Three spin-½ fermions in a quartic double well, in one dimension

Three spin-½ fermions (ħ = m = 1) move in the continuum on the whole line, in the potential v(x) = 0.02x⁴ − 0.16x². They have the Gaussian repulsion w(r) = 4 exp(−4r²). E is the lowest doublet, and E′ the lowest quartet.

Bounds, including those on v, orbital energies and Onsager's cost, are rounded outwards (lower ones down, upper ones up); a tiny safety margin can shift even round values. Gaps come from the printed numbers.

Cutting the line at ±6 with Neumann conditions can only lower E, and v ≥ 20.159 outside. With one, two or three particles out there, their repulsion dropped and the rest bounded as below, the energy is at least 0.054 + 20.159 = 20.213, −0.064 + 2 × 20.159 = 40.254 or 3 × 20.159 = 60.477. So a lower bound for |x| < 6 holds on the whole line, up to 20.213.

Inside the cuts, orbitals 1 to 5 have energies of at least −0.064, 0.129, 0.637, 1.199, 1.856. Dropping w gives E ≥ −2 × 0.064 + 0.129 = 0.001.

Onsager: w is positive definite, so the three particles with countercharges 0.4, 0.4 and 0.4 at −2, 0 and 2 have energy ≥ 0, self-terms included. In place of their repulsion, v gains 0.4w(|x + 2|) + 0.4w(|x|) + 0.4w(|x − 2|), at a cost of ½(3 + 0.4² + 0.4² + 0.4²)w(0) + 0.32w(2) + 0.16w(4) ≤ 6.961. The new levels inside the cuts give E ≥ 2 × 0.584 + 0.775 − 6.961 = −5.018, worse than dropping w.

A preliminary trial state gives E ≤ 0.66. Bazley's inequality w ≥ P[P(w + c)⁻¹P]⁻¹P − c holds for any projection P and shift c > 0. If P keeps the orbital products with energy under the cutoff 0.66 + 3c, all others stay at or above 0.66, and a finite matrix gives the bound. Projected singly, the pairs in the orbitals (1,1,2), even or odd under exchange, would trade means for harmonic means:
pair | number | ⟨w⟩ | 1/⟨1/(w + 0.3)⟩ − 0.3
(1,1) even | 1 | 0.622 | 0.105
(1,2) odd | 1.5 | 0.524 − 0.508 ≈ 0.016 | 0.005
(1,2) even | 0.5 | 0.524 + 0.508 ≈ 1.032 | 0.218
First order is about 0.001 + 0.622 + 1.5 × 0.016 + 0.5 × 1.032 ≈ 1.163. The cutoff 1.56 keeps twelve doublets and gives 0.305. The best trial state's main configurations in the first eight orbitals have these uncertified weights.
orbitals | energy | in that matrix's lowest state | in the best trial state
(1,1,2) | −2 × 0.064 + 0.129 = 0.001 | 0.9751 | 0.7739
(1,2,3) | −0.064 + 0.129 + 0.637 = 0.702 | 0.0116 | 0.0622
(2,3,3) | 0.129 + 2 × 0.637 = 1.403 | 0.0089 | 0.0622
(1,1,4) | −2 × 0.064 + 1.199 = 1.071 | 0.0030 | 0.0286
(1,2,5) | −0.064 + 0.129 + 1.856 = 1.921 | left out | 0.0195
(1,3,4) | −0.064 + 0.637 + 1.199 = 1.772 | left out | 0.0161
(2,2,4) | 2 × 0.129 + 1.199 = 1.457 | 0.0013 | 0.0098
all others | – | 0.0001 | 0.0277

Rayleigh–Ritz with walls at ±6 gives upper bounds, and gaps are relative to w's effect, 0.637.
c | cutoff | Neumann states | lower | upper | gap | time
0.3 | 1.56 | 12 | 0.30 | 0.81 | 80% | 40 ms
0.7 | 2.76 | 30 | 0.47 | 0.70 | 36% | 50 ms
1.5 | 5.16 | 85 | 0.578 | 0.661 | 13% | 60 ms
3 | 9.66 | 284 | 0.625 | 0.643 | 2.8% | 0.13 s
7 | 21.66 | 1436 | 0.63703 | 0.63788 | 0.13% | 1.8 s
So 0.63703 ≤ E ≤ 0.63788. The trial state has ⟨Σw⟩ ≈ 0.299 and largest natural occupations 1.721, 0.990, 0.221, 0.046.

The same method encloses the other state.
state | bound without w (inside the cuts) | main orbitals and weight | lower | upper | minus E
lowest quartet | 0.702 | (1,2,3), 99% | 0.81015 | 0.81064 | [0.17227, 0.17361]

Other repulsions give:
w | E | E′ − E
0.4 exp(−4r²) | [0.11116, 0.11145] | [0.60410, 0.60444]
exp(−4r²) | [0.2498, 0.2511] | [0.48261, 0.48413]
2 exp(−4r²) | [0.418, 0.430] | [0.33142, 0.34412]
6 exp(−4r²) | [0.739, 0.758] | [0.0909, 0.1131]